Building the Kantorovich potential of three electrons on 8 sites of a simple cubic lattice

A finite lattice model has three electrons, at most one per site. The sites are A (1,2,0), B (1,0,1), C (1,1,1), D (2,1,1), E (0,2,1), F (1,2,1), G (2,2,1), H (2,2,2). The Coulomb pair energy 60/r is rounded to w = 60, 42, 35, 30, 27, 24 at squared distances r² = 1, 2, 3, 4, 5, 6. The mean occupations are ρ = A 0.2, B 0.1, C 0.25, D 0.35, E 0.15, F 0.35, G 0.85, H 0.75. A plan is a mixture of configurations (lists of occupied sites) with these means, and V is the least mean repulsion of any plan. No quantum state with these occupations has less.

The pair energies are
   B  C  D  E  F  G  H
A 27 42 35 42 60 42 27
B    60 42 27 30 27 24
C       60 42 60 42 35
D          27 42 60 42
E             60 30 27
F                60 42
G                   60

Given any potential u on the sites, call a configuration's repulsion minus its sum of u its net energy. If c is the lowest of the 56 net energies, averaging gives V ≥ c + Σ u_i ρ_i. Start from the potential of ρ less the one unit of charge nearest the site (its own first), rounded: u = A 69, B 52, C 80, D 88, E 56, F 97, G 104, H 86. The lowest is DFH, with c = 126 − 88 − 97 − 86 = −145, so V ≥ −145 + 265.05 = 120.05.

If every lowest configuration has at most k electrons in a set S, but ρ(S) > k, raising u on S by δ gains δ(ρ(S) − k), until a fuller configuration ties. Each step scans many sets for an S with a large gain. It lists the configurations that are lowest, then one that ties with them soonest and its present net energy. A site written twice counts double, and is raised by 2δ.
1. S = ACEG has ρ = 1.45 but gets none from DFH. ACG has 3 there, at 126 − 69 − 80 − 104 = −127, so δ = 18/3 = 6. Now u = (75, 52, 86, 88, 62, 97, 110, 86), c = −145, V ≥ 128.75.
2. S = ABEFGH has ρ = 2.4 but gets 2 from ACG, ADH, CGH, DFH. AGH has 3 there, at 129 − 75 − 110 − 86 = −142, so δ = 3. Now u = (78, 55, 86, 88, 65, 100, 113, 89), c = −151, V ≥ 129.95.
3. S = DG has ρ = 1.2 but gets 1 from ACG, ADH, AGH, BFG, CGH, DFH. DEG has 2 there, at 117 − 88 − 65 − 113 = −149, so δ = 2. Now u = (78, 55, 86, 90, 65, 100, 115, 89), c = −153, V ≥ 130.35.
4. S = BDGH has ρ = 2.05 but gets at most 2 from ACG, ADH, AGH, BFG, CGH, DEG, DFH. BGH has 3 there, at 111 − 55 − 115 − 89 = −148, so δ = 5. Now u = (78, 60, 86, 95, 65, 100, 120, 94), c = −163, V ≥ 130.6.
5. S = EFGH has ρ = 2.1 but gets at most 2 from ADH, AGH, BFG, BGH, CGH, DEG, DFH. EGH has 3 there, at 117 − 65 − 120 − 94 = −162, so δ = 1. Now u = (78, 60, 86, 95, 66, 101, 121, 95), c = −165, V ≥ 130.7.
6. S = DFGGH has ρ = 3.15 but gets 3 from AGH, BFG, BGH, CGH, DEG, DFH, EGH. DFG has 4 there, at 162 − 95 − 101 − 121 = −155, so δ = 10. Now u = (78, 60, 86, 105, 66, 111, 141, 105), c = −195, V ≥ 132.2.

The lowest configurations can now be mixed into ρ, and such a plan attains the bound:
probability | configuration | repulsion | sum of u
0.25 | CGH | 42 + 35 + 60 = 137 | 332
0.2 | AGH | 42 + 27 + 60 = 129 | 324
0.15 | DEG | 27 + 60 + 30 = 117 | 312
0.15 | DFH | 42 + 42 + 42 = 126 | 321
0.1 | FGH | 60 + 42 + 60 = 162 | 357
0.05 | BFG | 30 + 27 + 60 = 117 | 312
0.05 | BGH | 27 + 24 + 60 = 111 | 306
0.05 | DFG | 42 + 60 + 60 = 162 | 357
Hence V = 0.25·137 + 0.2·129 + 0.15·117 + 0.15·126 + 0.1·162 + 0.05·117 + 0.05·111 + 0.05·162 = 132.2, which is 38.2 below the mean field, Σ_{i<j} w_ij ρ_i ρ_j ≈ 170.4. Relative to that 38.2, the gap was 32% initially, 9.0% after step 1, 4.8% after step 3 and 3.9% after step 5.